Quantum bond vibrations in an acyclic C₁₄H₁₆²⁻ skeleton

In a Su–Schrieffer–Heeger model without Coulomb terms, 16 π electrons in all, each of spin ½, move on 14 carbon atoms, bonded along 1–2–3–4–5–6–7–8–9, 3–14, 4–13, 5–11–12, 7–10. The one-electron matrix h has −t on each of the 13 bonds, and each t is the coordinate of its own untruncated oscillator, with the potential (t − 1)²/κ and the quantum ω. In units of an unstrained bond's hopping, κ = 1 and ω = 0.1. Enclose the ground energy E, counted from the free oscillators' zero-point energy.

Bounds are rounded outwards (lower ones down, upper ones up), and both terms of a bond's energy are rounded so as to lower it. The tables' gaps come from the printed numbers.

At t = 1, det(x + h) = (x − 1)(x + 1)(x³ − 3x − 1)(x³ + 2x² − x − 1)(x³ − 3x + 1)(x³ − 2x² − x + 1). The occupied Hückel levels are −2.247, −1.879, −1.532, −1.000, −0.802, −0.555, −0.347, 0.347, which before rounding give −16.031. A Lewis structure that doubles 1–2, 3–14, 4–13, 5–6, 7–10, 8–9, at t = 2, gives E ≤ −6·3 = −18.

At any geometry the electrons' energy is at least −tr|X| + 2μ, with X = h − μ, and tr|X| ≤ tr(A + XA⁻¹X)/2 for every matrix A > 0. That is quadratic in the t's, so H lies above a set of softened harmonic oscillators. For μ = 0 and a diagonal A, each atom adds −A/2. A bond gains −ct², with c the mean of 1/A on its two atoms, and its ground energy is −c/(1 − κc) + (ω/2)(√(1 − κc) − 1).
A = 2.4, as in McClelland's bound, gives E ≥ −14·1.2 − 13(0.7143 + 0.0119) = −26.2406. Better, take A = 1.9 on the six atoms with one bond, 2.5 on the four atoms with two bonds and 2.8 on the four atoms with three bonds:
three bonds of type 1–2: c = 44/95, 1 − κc = 51/95, energy −0.8628 − 0.0134
three bonds of type 1–3: c = 235/532, 1 − κc = 297/532, energy −0.7913 − 0.0127
five bonds of type 2–3: c = 53/140, 1 − κc = 87/140, energy −0.6092 − 0.0106
two bonds of type 3–3: c = 5/14, 1 − κc = 9/14, energy −0.5556 − 0.01
So E ≥ −(6·1.9 + 4·2.5 + 4·2.8)/2 − 3·0.8762 − 3·0.804 − 5·0.6198 − 2·0.5656 = −25.5708.

From above, relaxing the bonds to t = 1 + κp, with p the bond order, moves the levels to −3.42, −2.95, −2.52, −1.84, −1.57, −1.22, −0.56, 0.56, at an elastic cost of 5.585. From the unrounded levels, that determinant gives E ≤ −21.500, and mixing in states with one phonon and one electron–hole pair gives E ≤ −21.556 (20 ms). The unrounded levels' HOMO–LUMO gap goes from 0.208 to 0.661. The tables give upper minus lower bound relative to the upper bound's gain over Hückel, here 5.525. The choice A = |X|, with μ at the Fermi level, makes the inequality exact at one geometry. At the relaxed one its diagonal is 1.85, 2.26, 2.50, 2.51, 2.33, 1.96, 2.56, 2.25, 1.85, 1.47, 2.28, 1.73, 1.61, 1.72. The first two rows are worked above, and the last bound is a separate certificate with a full matrix A.
A | E ≥ | gap
a number | −26.2406 | 85%
by number of bonds | −25.5708 | 73%
|X| with every t ≈ 1.61 | no bound: the oscillators are unstable | undefined
|X| at the relaxed geometry | no bound: the oscillators are unstable | undefined
optimized (20 ms) | −21.895 | 6.1%

The optimized A leaves frequencies of 0.15, 0.16, 0.32, 0.33, 0.43, 0.45, 0.49, 0.60, 0.63, 0.70, 0.73, 0.76, 0.77 times ω. Against the determinant it loses 0.395, 17% of that in the potential's minimum and 83% in zero-point energy, while the phonon admixture gains 0.056. Uncertified:
bonds | Hückel p | relaxed t | mean t in the lower bound
1–2 | 0.90 | 1.95 | 1.89
2–3 | 0.42 | 1.31 | 1.37
3–4 | 0.40 | 1.30 | 1.35
3–14 | 0.80 | 1.90 | 1.78
4–5 | 0.49 | 1.50 | 1.45
4–13 | 0.69 | 1.76 | 1.74
5–6 | 0.49 | 1.39 | 1.50
5–11 | 0.51 | 1.50 | 1.47
6–7 | 0.60 | 1.66 | 1.58
7–8 | 0.43 | 1.33 | 1.34
7–10 | 0.60 | 1.60 | 1.65
8–9 | 0.88 | 1.94 | 1.91
11–12 | 0.80 | 1.82 | 1.83

one change | range of relaxed t | E ≥, relaxed A | E ≥, optimized A | E ≤ | gap
ω = 0.03 | as above | unstable | −21.659 | −21.518 | 2.6%
ω = 0.3 | as above | unstable | −22.486 | −21.649 | 15%
ω = 0.5 | as above | unstable | −23.003 | −21.727 | 22%
ω = 1 | as above | unstable | −24.137 | −21.881 | 39%
κ = 0.1 | 1.04 to 1.09 | −16.624 | −16.622 | −16.574 | 8.8%
κ = 0.2 | 1.08 to 1.18 | −17.216 | −17.209 | −17.120 | 8.2%
κ = 0.3 | 1.11 to 1.28 | −17.806 | −17.793 | −17.668 | 7.6%
κ = 1.2 | 1.34 to 2.15 | unstable | −23.085 | −22.682 | 6.1%
κ = 1.5 | 1.40 to 2.44 | unstable | −24.892 | −24.382 | 6.1%